A two-dimensional donor in a disc with a magnetic field and a flux line: Temple and Lehmann bounds

In effective atomic units, H = ½(−i∇ + A)² − 1/r acts in the 2D continuum region r < 0.25, with ψ = 0 at r = 0.25. The vector potential A_φ = 32r + 0.5/r describes a uniform field B = 64 and a line of 0.5 flux quanta at the centre. States go as e^(imφ). The wave function is regular at r = 0. Enclose E, the second level with m = 0. Levels are counted within that sector.

Bounds, including intermediate ones, are rounded outwards (lower ones down, upper ones up). Gaps and percentages come from the printed numbers.

If E < ρ ≤ E₃, the third level, then (H − E)(H − ρ) ≥ 0. That gives Temple's E ≥ ⟨H⟩ − variance/(ρ − ⟨H⟩) whenever ⟨H⟩ < ρ. Here ½(m/r + A_φ)² = 0.125/r² + 16 + 512r², so the kinetic energy has angular momentum 1/2. The terms 16 + 512r² are at least 16. Removing the wall at r = 0.25 lowers every level, to the Coulomb level n = 1/2 + 5/2 = 3, so E₃ ≥ −1²/(2·3²) + 16 ≥ 15.94. A share 0.027 of the kinetic energy holds −1/r above its level n = 1, −0.5/0.027. The other 0.973 sees the empty cavity, whose third level exceeds 710.6, so E₃ ≥ 0.973·710.6 − 0.5/0.027 + 16 ≥ 688.8. The tangent 1/r ≤ (3/32)/r² + 8/3 turns the empty cavity's Bessel order 1/2 into 1/4. That function's third positive zero exceeds 9.042, so E₃ ≥ 9.042²/0.125 − 8/3 + 16 ≥ 667.3. Rounding down, take ρ = 688.

Put r = 0.25x and write the radial function as r^(1/2) f(x). On 0 < x < 1,
  Hf = [−8x f″ − 16f′ − (4 − 16x − 32x³)f]/x.
The measure is x² dx, and f needs f(1) = 0. The first four basis functions are
  f₁ = 1 − x,  Hf₁ = 12/x + 20 − 16x + 32x² − 32x³
  f₂ = x − x²,  Hf₂ = −16/x + 44 + 20x − 16x² + 32x³ − 32x⁴
  f₃ = x² − x³,  Hf₃ = −48 + 92x + 20x² − 16x³ + 32x⁴ − 32x⁵
  f₄ = x³ − x⁴,  Hf₄ = −96x + 156x² + 20x³ − 16x⁴ + 32x⁵ − 32x⁶
i, j | ⟨fᵢ, fⱼ⟩ | ⟨fᵢ, Hfⱼ⟩ | ⟨Hfᵢ, Hfⱼ⟩
1, 1 | 1/30 | 111/35 | 107504/315
1, 2 | 1/60 | 58/35 | 66308/315
2, 2 | 1/105 | 403/315 | 1122392/3465
1, 3 | 1/105 | 319/315 | 92984/495
2, 3 | 1/168 | 298/315 | 359908/1155
3, 3 | 1/252 | 365/462 | 16043968/45045
1, 4 | 1/168 | 214/315 | 13340/77
2, 4 | 1/252 | 1649/2310 | 1940624/6435
3, 4 | 1/360 | 107/165 | 1126718/3003
4, 4 | 1/495 | 51031/90090 | 1714292/4095

The 2×2 secular equation 21ε² − 9320ε + 693936 = 0 has roots 94.637 and 349.18 (rounded up), so E ≤ 349.18. Lehmann's vector, which maximizes the Temple bound, is near
  f = 12f₁ − 25f₂ = 12 − 37x + 25x²,
  Hf = 544/x − 860 − 692x + 784x² − 1184x³ + 800x⁴,
with ⟨H⟩ = 82531/237 ≈ 348 and variance 45270. Subtracting 45270/340 ≈ 133 gives E ≥ 215.
The 3×3 secular equation ε³ − 1269.03ε² + 398371ε − 2.70257e7 ≈ 0 has roots 93.793, 348.56 and 826.69 (rounded up), so E ≤ 348.56. Lehmann's vector is near
  f = 5f₁ − 11f₂ + f₃ = 5 − 16x + 12x² − x³,
  Hf = 236/x − 432 − 208x + 356x² − 528x³ + 384x⁴ − 32x⁵,
with ⟨H⟩ = 290419/836 ≈ 347 and variance 44700. Subtracting 44700/341 ≈ 131 gives E ≥ 216.
The 4×4 secular equation ε⁴ − 2858.5175ε³ + 2.3912868e6 ε² − 6.3827571e8 ε + 4.1106392e10 ≈ 0 has roots 93.778, 329.88, 825.87 and 1609.0 (rounded up), so E ≤ 329.88. Lehmann's vector is near
  f = 3f₁ + 3f₂ − 28f₃ + 19f₄ = 3 − 31x² + 47x³ − 19x⁴,
  Hf = −12/x + 1536 − 4388x + 2452x² + 828x³ − 1296x⁴ + 1504x⁵ − 608x⁶,
with ⟨H⟩ = 6042962/18291 ≈ 330.38 and variance 732.3. Subtracting 732.3/357.6 ≈ 2.05 gives E ≥ 328.33.

More polynomials close the gap, which is given relative to Δ = E₃ − E ≈ 393:
functions | Ritz upper | Temple with Ritz's vector | Lehmann lower | gap/Δ | seconds
2 | 350 | 215 | 215 | 0.34 | 0.002
3 | 349 | 216 | 216 | 0.34 | 0.003
4 | 329.9 | 325.5 | 328.4 | 0.0038 | 0.005
5 | 329.9 | 326.1 | 328.5 | 0.0036 | 0.007
7 | 329.6418 | 329.6186 | 329.6339 | 2.0e-5 | 0.01
9 | 329.641267 | 329.641220 | 329.641252 | 3.8e-8 | 0.01

The lower bound that each floor gives, with four functions (the last is min Hψ/ψ for a polynomial with two nodes):
floor | ρ | Lehmann
free atom | 15.94 | no bound
shared kinetic energy | 688.8 | 328.49
inverse-square tangent | 667.3 | 328.37
local energy | 723 | 328.65
At ρ = 688, raising the lower bound from 328.4 to 329.641252 closes 83% of the 4-function gap.

Local-energy bounds on the same level with ∂ψ/∂r = −σψ at r = 0.25:
σ | lower | upper
0 | 185.48 | 185.49
4 | 202.44 | 202.45
40 | 280.07 | 280.08
∞ (ψ = 0) | 329.64 | 329.65